Sharing out the kinetic energy in H₈⁷⁺ as a piece of the triangular lattice

Nuclei 1–8, each of charge 1, are fixed in the xy plane at (0,1), (0,3), (1,2), (3,0), (3,2), (3,4), (4,1) and (4,3), with x in units of 0.3 and y in units of 0.3√3. An electron in ℝ³, at distances r₁, …, r₈ from them, has H = −½Δ − 1/r₁ − … − 1/r₈ in atomic units. How well do fragments of fewer than 8 nuclei bound its ground energy E from below?

Bounds are rounded outwards (lower ones down, upper ones up). Gaps, and the percentages of them closed, come from the printed bounds.

The point group C₂v makes the sites within {1,2}, {4,6} and {7,8} equivalent. The distances are
site | to 1 | to 2 | to 3 | to 4 | to 5 | to 6 | to 7 | to 8
1 | 0 | 1.04 | 0.6 | 1.04 | 1.04 | 1.8 | 1.2 | 1.59
3 | 0.6 | 0.6 | 0 | 1.2 | 0.6 | 1.2 | 1.04 | 1.04
4 | 1.04 | 1.8 | 1.2 | 0 | 1.04 | 2.08 | 0.6 | 1.59
5 | 1.04 | 1.04 | 0.6 | 1.04 | 0 | 1.04 | 0.6 | 0.6
7 | 1.2 | 1.59 | 1.04 | 0.6 | 0.6 | 1.59 | 0 | 1.04

If H is an average of Hamiltonians with charges on fewer sites, E is at least the average of their ground energies, since H's ground state is a trial state for each of these fragments. If each fragment's weight is shared among its images under C₂v, it's enough to match the total charges 2 on {1,2}, 1 on {3}, 2 on {4,6}, 1 on {5} and 2 on {7,8}. Single atoms do best with charge 8 each and the weights 1/4, 1/8, 1/4, 1/8 and 1/4, which gives E ≥ −32. For more sites, a search with linear programs picks weights, and charges in steps of 0.5. Beyond pairs it skips some sets of sites, favouring the most spread out. Pairs are certified in spheroidal coordinates, larger fragments by Birman–Schwinger.

With nearest-neighbour pairs:
−½Δ − 5/r₁ − 2.5/r₃ (sites 0.6 apart) ≥ −16.85, weight 2/5
−½Δ − 5/r₄ − 3/r₇ (sites 0.6 apart) ≥ −17.81, weight 1/5
−½Δ − 5/r₄ − 3.5/r₇ ≥ −18.83, weight 1/5
−½Δ − 5/r₅ − 3.5/r₇ (sites 0.6 apart) ≥ −18.83, weight 1/5
The charges add up: (2/5)(5) = 2 on {1,2}; (2/5)(2.5) = 1 on {3}; (1/5)(5) + (1/5)(5) = 2 on {4,6}; (1/5)(5) = 1 on {5}; (1/5)(3) + (1/5)(3.5) + (1/5)(3.5) = 2 on {7,8}. So E ≥ −(2/5)(16.85) − (1/5)(17.81) − (1/5)(18.83) − (1/5)(18.83) ≥ −17.84.

With all pairs:
−½Δ − 4/r₁ − 4/r₅ (sites 1.04 apart) ≥ −12.53, weight 1/4
−½Δ − 4/r₁ − 4/r₈ (sites 1.59 apart) ≥ −10.67, weight 1/4
−½Δ − 4/r₃ − 4/r₄ (sites 1.2 apart) ≥ −11.79, weight 1/4
−½Δ − 4/r₄ − 4/r₈ (sites 1.59 apart) ≥ −10.67, weight 1/4
The charges add up: (1/4)(4) + (1/4)(4) = 2 on {1,2}; (1/4)(4) = 1 on {3}; (1/4)(4) + (1/4)(4) = 2 on {4,6}; (1/4)(4) = 1 on {5}; (1/4)(4) + (1/4)(4) = 2 on {7,8}. So E ≥ −(1/4)(12.53) − (1/4)(10.67) − (1/4)(11.79) − (1/4)(10.67) ≥ −11.42.

With triples:
−½Δ − 2/r₁ − 2/r₂ − 2.5/r₅ (sites 1.04, 1.04, 1.04 apart) ≥ −7.58, weight 1/30
−½Δ − 2.5/r₁ − 2.5/r₂ − 2.5/r₅ ≥ −9.10, weight 1/30
−½Δ − 2.5/r₁ − 3/r₂ − 3/r₇ (sites 1.04, 1.2, 1.59 apart) ≥ −9.55, weight 1/25
−½Δ − 3/r₁ − 2.5/r₅ − 3/r₆ (sites 1.04, 1.8, 1.04 apart) ≥ −9.59, weight 1/3
−½Δ − 3/r₁ − 2.5/r₇ − 3/r₈ (sites 1.2, 1.59, 1.04 apart) ≥ −9.55, weight 4/25
−½Δ − 2.5/r₃ − 2.5/r₄ − 2.5/r₈ (sites 1.2, 1.04, 1.59 apart) ≥ −8.18, weight 2/5
The charges add up: (1/30)(4) + (1/30)(5) + (1/25)(5.5) + (1/3)(3) + (4/25)(3) = 2 on {1,2}; (2/5)(2.5) = 1 on {3}; (1/3)(3) + (2/5)(2.5) = 2 on {4,6}; (1/30)(2.5) + (1/30)(2.5) + (1/3)(2.5) = 1 on {5}; (1/25)(3) + (4/25)(5.5) + (2/5)(2.5) = 2 on {7,8}. So E ≥ −(1/30)(7.58) − (1/30)(9.10) − (1/25)(9.55) − (1/3)(9.59) − (4/25)(9.55) − (2/5)(8.18) ≥ −8.94.

With quadruples:
−½Δ − 1.5/r₁ − 2/r₂ − 2/r₄ − 2.5/r₅ (sites 1.04, 1.04, 1.04, 1.8, 1.04, 1.04 apart) ≥ −8.85, weight 6/25
−½Δ − 2/r₁ − 2/r₂ − 2/r₇ − 2/r₈ (sites 1.04, 1.2, 1.59, 1.59, 1.2, 1.04 apart) ≥ −7.92, weight 1/25
−½Δ − 2.5/r₁ − 2.5/r₂ − 2.5/r₇ − 2.5/r₈ ≥ −10.50, weight 3/25
−½Δ − 2/r₁ − 2/r₅ − 2/r₆ − 1.5/r₇ (sites 1.04, 1.8, 1.2, 1.04, 0.6, 1.59 apart) ≥ −8.13, weight 1/5
−½Δ − 2.5/r₃ − 1/r₄ − 2.5/r₆ − 2/r₇ (sites 1.2, 1.2, 1.04, 2.08, 0.6, 1.59 apart) ≥ −8.47, weight 3/25
−½Δ − 2.5/r₃ − 2.5/r₄ − 2.5/r₈ (sites 1.2, 1.04, 1.59 apart) ≥ −8.18, weight 7/25
The charges add up: (6/25)(3.5) + (1/25)(4) + (3/25)(5) + (1/5)(2) = 2 on {1,2}; (3/25)(2.5) + (7/25)(2.5) = 1 on {3}; (6/25)(2) + (1/5)(2) + (3/25)(3.5) + (7/25)(2.5) = 2 on {4,6}; (6/25)(2.5) + (1/5)(2) = 1 on {5}; (1/25)(4) + (3/25)(5) + (1/5)(1.5) + (3/25)(2) + (7/25)(2.5) = 2 on {7,8}. So E ≥ −(6/25)(8.85) − (1/25)(7.92) − (3/25)(10.50) − (1/5)(8.13) − (3/25)(8.47) − (7/25)(8.18) ≥ −8.64.

All 8 nuclei together, with 11 Sturmian shells each, give −8.1932 ≤ E ≤ −8.1883 in 1.9 s. Gaps are measured from −8.1883.
fragments | site sets tried | lower | gap/(−E) | previous gap closed | added time
atoms | 5 | −32 | 291% | – | –
nearest-neighbour pairs | 4 | −17.84 | 118% | 59% | 0.3 s
all pairs | 16 | −11.42 | 39% | 67% | 0.5 s
triples | 13 | −8.94 | 9.2% | 77% | 27 s
quadruples | 12 | −8.64 | 5.5% | 40% | 46 s

By weight, the chosen pairs are 1.36 apart, against 1.12 over all 28 pairs. Searching again without one pair and its equivalents takes −11.42 to −11.51 for {1,8}, −11.43 for {3,4}, −11.42 for {1,5} and −11.42 for {4,8}. The pair bound lets each fragment choose its own state, with these uncertified moments:
state | ⟨−½Δ⟩ | ⟨1/r⟩ at 1,2 | ⟨1/r⟩ at 3 | ⟨1/r⟩ at 4,6 | ⟨1/r⟩ at 5 | ⟨1/r⟩ at 7,8
{1,5}, charges 4, 4 | 6.99 | 2.44 | – | – | 2.44 | –
{1,8}, charges 4, 4 | 7.44 | 2.26 | – | – | – | 2.26
{3,4}, charges 4, 4 | 7.03 | – | 2.35 | 2.35 | – | –
{4,8}, charges 4, 4 | 7.44 | – | – | 2.26 | – | 2.26
all 8 | 2.3 | 1.16 | 1.74 | 0.965 | 1.89 | 1.30
On average they pay 7.23 of kinetic energy for 18.7 of attraction, where the real state pays 2.3 for 10.5.

The nuclei repel by at least 28.73, so the −17.84 from nearest-neighbour pairs, unlike the atoms' bound, puts this geometry above −0.5, the energy of hydrogen and 7 distant bare nuclei.